Two qubits with Heisenberg exchange, and one mode with rotating-wave coupling

With Pauli matrices X, Y, Z and an untruncated oscillator a, in units of a's quantum,
H = 0.25Z₁ + 0.5Z₂ + 0.5(X₁X₂ + Y₁Y₂ + Z₁Z₂) + a†a + [(0.8(X₁ + X₂) − 0.8i(Y₁ + Y₂))a† + h.c.].
Bound the ground energy E from below, by sums of squares and by constraints on the ground state's moments.

Bounds are rounded outwards (lower ones down, upper ones up). Gaps and percentages come from the printed numbers.

H is real and commutes with Z₁Z₂(−1)^(a†a). A Ritz state with up to 3 quanta gives E ≤ −2.55097, which is S ≈ 1.02 below the uncoupled level at −1.531. Dropping the square A†A with A = 0.8(X₁ + X₂) − 0.8i(Y₁ + Y₂) + a leaves −2.56 − 1.03Z₁ − 0.78Z₂ − 0.78(X₁X₂ + Y₁Y₂) + 0.5Z₁Z₂, so E ≥ −4.6400, a gap of 2.0 S.

Any other squares A†A may be dropped too, if what remains acts on the qubits alone. Letting A combine a, a† and qubit operators of the same symmetry gives −3.3149, closing 63% of that gap. Further terms in A, the best pair first, with the runners-up in brackets:
Z₁a and Z₁a†: −2.7361, 91% closed (in their place, the pair with Z₂a would reach about −2.8031 and that with Z₁Z₂a −3.3052).
Z₂a and Z₂a†: −2.55172, 99.96% closed (in their place, the pair with Z₁Z₂a would reach about −2.55172 and that with X₁X₂a −2.71661).

Pruned and rounded, such a certificate is H = R + Σ Qᵢⱼvᵢ†vⱼ, with Q positive semidefinite and given by its lower triangle:
v = (X₁, iY₁, X₂, iY₂, iZ₁Y₂, a, a†, Z₁a, Z₁a†, Z₂a, Z₂a†),
Q = [0.106; 0, 0.976; 0.267, −0.178, 0.951; −0.029, 0.291, −0.139, 0.158; −0.058, −0.029, −0.216, 0.011, 0.058; 0.123, −0.464, 0.468, −0.204, −0.075, 0.401; 0.107, 0.322, 0.29, 0.092, −0.092, −0.018, 0.256; 0.008, 0.297, 0.004, 0.066, −0.025, −0.113, 0.11, 0.105; 0.022, 0.273, −0.003, 0.083, −0.017, −0.11, 0.113, 0.081, 0.084; −0.071, 0.006, −0.249, 0.034, 0.06, −0.11, −0.087, −0.017, −0.009, 0.07; 0.071, 0.006, 0.247, 0.008, −0.061, 0.087, 0.11, 0.009, 0.017, −0.063, 0.084].
Expanding reproduces H's terms with oscillators, for example:
X₁a: 0.123 + 0.107 + 0.297 + 0.273 = 0.8
iY₁a: −0.008 + 0.022 + 0.464 + 0.322 = 0.8
X₂a: 0.468 + 0.29 + 0.034 + 0.008 = 0.8
iY₂a: 0.249 + 0.247 + 0.204 + 0.092 + 0.025 − 0.017 = 0.8
a†a: 0.401 + 0.256 + 0.105 + 0.084 + 0.07 + 0.084 = 1
X₁Z₂a: −0.071 + 0.071 = 0
iY₁Z₂a: −0.006 + 0.006 = 0
Z₁X₂a: 0.004 − 0.003 + 0.06 − 0.061 = 0
iZ₁Y₂a: −0.066 + 0.083 + 0.075 − 0.092 = 0
a²: −0.018 + 0.081 − 0.063 = 0
What remains is R = −2.673 + 0.002(Z₁ + Z₂) − 0.034(X₁X₂ − Y₁Y₂ − Z₁Z₂), whose lowest eigenvalue gives E ≥ −2.708. This short version closes 92% of the first gap.

Allowing every A that is linear in the oscillator is the same as minimizing ⟨H⟩ over moments of degree 2 with all ⟨A†A⟩ ≥ 0, and gives −2.55172. An eigenstate also has ⟨[H, O]⟩ = 0.
A ground state has ⟨O†[H, O]⟩ ≥ 0 as well, since O cannot lower its energy. One case limits the fourth moment:
O = a²: ⟨1.6(X₁a†²a + X₂a†²a) − 1.6i(Y₁a†²a + Y₂a†²a) + 2a†²a²⟩ ≤ 0.

With O running over the products whose commutator fits the degree, and ⟨Oᵢ†[H, Oⱼ]⟩ a positive matrix, these constraints leave the bound at −2.55172, a gap of 7.4e-4 S, both at degree 2 (27 moments, 40 ms) and at degree 4 (65 moments, 0.1 s). The solver's residuals are bounded with the ground state's ‖aᵏψ‖ ≤ 3.2ᵏ, which follows from taking those powers for O. Maximizing ⟨H⟩ under all the constraints gives E ≤ −2.32 with no trial state.

With ⟨H⟩ held below the Ritz bound, the squares and commutators of degree 4, with the limits on fourth moments, enclose these moments of the equal mixture of ground states:
moment | optimum with squares of degree 2 (uncertified) | proved
⟨Z₁⟩ | 0.031 | [0.030, 0.032]
⟨Z₂⟩ | −0.128 | [−0.134, −0.123]
⟨X₁X₂⟩ | 0.497 | [0.47, 0.53]
⟨Y₁Y₂⟩ | 0.497 | [0.47, 0.53]
⟨Z₁Z₂⟩ | −0.007 | [−0.009, −0.007]
⟨X₁a⟩ | −0.810 | [−0.86, −0.76]
⟨iY₁a⟩ | −0.810 | [−0.86, −0.76]
⟨X₂a⟩ | −0.791 | [−0.84, −0.74]
⟨iY₂a⟩ | −0.791 | [−0.84, −0.74]